The one-dimensional soft-Coulomb model of [Li–H]⁺

Three electrons on a continuous line repel by w(r) = 1/√(r² + 0.25), in atomic units. Fixed nuclei of charges 3 and 1 at x = −0.5 and 0.5 attract each with v(x) = −3/√((x + 0.5)² + 0.25) − 1/√((x − 0.5)² + 0.25). E is the lowest doublet, and E′ the lowest quartet. Nuclear repulsion is not included.

Bounds, including those on v, orbital energies and Onsager's cost, are rounded outwards (lower ones down, upper ones up). Gaps and the percentage recovered come from the printed numbers.

Cutting the line at ±11 with Neumann conditions can only lower E, and v ≥ −0.373 outside. With one, two or three electrons out there, their repulsion dropped and the rest bounded as below, the energy is at least −9.223 − 0.373 = −9.596, −5.312 − 2 × 0.373 = −6.058 or −3 × 0.373 = −1.119. So a lower bound for |x| < 11 holds on the whole line, up to −9.596.

At the nuclei, v(−0.5) = −6 − 1/√1.25 = −6.894 and v(0.5) = −3/√1.25 − 2 = −4.683. Inside the cuts, orbitals 1 to 8 have energies of at least −5.312, −3.195, −1.933, −1.258, −0.884, −0.650, −0.504, −0.413. Dropping w gives E ≥ −2 × 5.312 − 3.195 = −13.819.

Onsager: w is positive definite, so the three electrons with countercharges 1.5 and 0.8 at −0.5 and 0.5 have energy ≥ 0, self-terms included. In place of their repulsion, v becomes −1.5/√((x + 0.5)² + 0.25) − 0.2/√((x − 0.5)² + 0.25), at a cost of ½(3 + 1.5² + 0.8²)w(0) + 1.2w(1) ≤ 6.964. The new levels inside the cuts give E ≥ −2 × 2.116 − 0.883 − 6.964 = −12.079, recovering 54% of w's effect (about 3.21).

A preliminary trial state gives E ≤ −10.6. Bazley's inequality w ≥ P[P(w + c)⁻¹P]⁻¹P − c holds for any projection P and shift c > 0. If P keeps the orbital products with energy under the cutoff −10.6 + 3c, all others stay at or above −10.6, and a finite matrix gives the bound. Projected singly, the pairs in the orbitals (1,1,2), even or odd under exchange, would trade means for harmonic means:
pair | number | ⟨w⟩ | 1/⟨1/(w + 0.3)⟩ − 0.3
(1,1) even | 1 | 1.443 | 1.319
(1,2) odd | 1.5 | 1.075 − 0.207 ≈ 0.868 | 0.788
(1,2) even | 0.5 | 1.075 + 0.207 ≈ 1.282 | 1.120
First order is about −13.819 + 1.443 + 1.5 × 0.868 + 0.5 × 1.282 ≈ −10.433. The cutoff −9.7 keeps 19 doublets and gives −10.722. The best trial state's main configurations in the first eight orbitals have these uncertified weights.
orbitals | energy | in that matrix's lowest state | in the best trial state (hard-wall orbitals)
(1,1,2) | −2 × 5.312 − 3.195 = −13.819 | 0.9316 | 0.9143
(1,1,4) | −2 × 5.312 − 1.258 = −11.882 | 0.0402 | 0.0492
(1,2,3) | −5.312 − 3.195 − 1.933 = −10.440 | 0.0158 | 0.0186
(1,1,3) | −2 × 5.312 − 1.933 = −12.557 | 0.0083 | 0.0096
(1,1,6) | −2 × 5.312 − 0.650 = −11.274 | 0.0021 | 0.0025
(1,1,8) | −2 × 5.312 − 0.413 = −11.037 | 0.0005 | 0.0009
(1,2,5) | −5.312 − 3.195 − 0.884 = −9.391 | left out | 0.0008
all others | – | 0.0015 | 0.0041

Rayleigh–Ritz with walls at ±11 gives upper bounds, and gaps are relative to w's effect, 3.21.
c | cutoff | Neumann states | lower | upper | gap | time
0.3 | −9.7 | 19 | −10.73 | −10.59 | 4.4% | 30 ms
1 | −7.6 | 61 | −10.643 | −10.602 | 1.3% | 40 ms
2 | −4.6 | 307 | −10.621 | −10.607 | 0.44% | 0.10 s
3 | −1.6 | 997 | −10.6145 | −10.6087 | 0.18% | 0.56 s
With fewer states, Neumann cuts at ±2 give −10.801 inside but only −11.547 outside, and walls there give −10.336. Neumann cuts at ±4 give −10.617 inside and −10.293 outside, and walls there give −10.607. Altogether −10.6145 ≤ E ≤ −10.6087.

The same method encloses the other state.
state | bound without w (inside the cuts) | main orbitals and weight | lower | upper | minus E
lowest quartet | −10.440 | (1,2,3), 87% | −8.4148 | −8.4117 | [2.1939, 2.2028]

Moving the two nuclei gives:
distance | nuclear repulsion | that plus E | E′ − E
0.5 | 3w(0.5) = 4.2426 | [−7.003, −6.986] | [2.5425, 2.5681]
1 | 3w(1) = 2.68328 | [−7.9313, −7.9254] | [2.1939, 2.2028]
1.5 | 3w(1.5) = 1.8974 | [−8.206, −8.193] | [1.9309, 1.9505]
2.5 | 3w(2.5) = 1.1767 | [−8.324, −8.312] | [1.7195, 1.7368]
The total falls at each step outwards.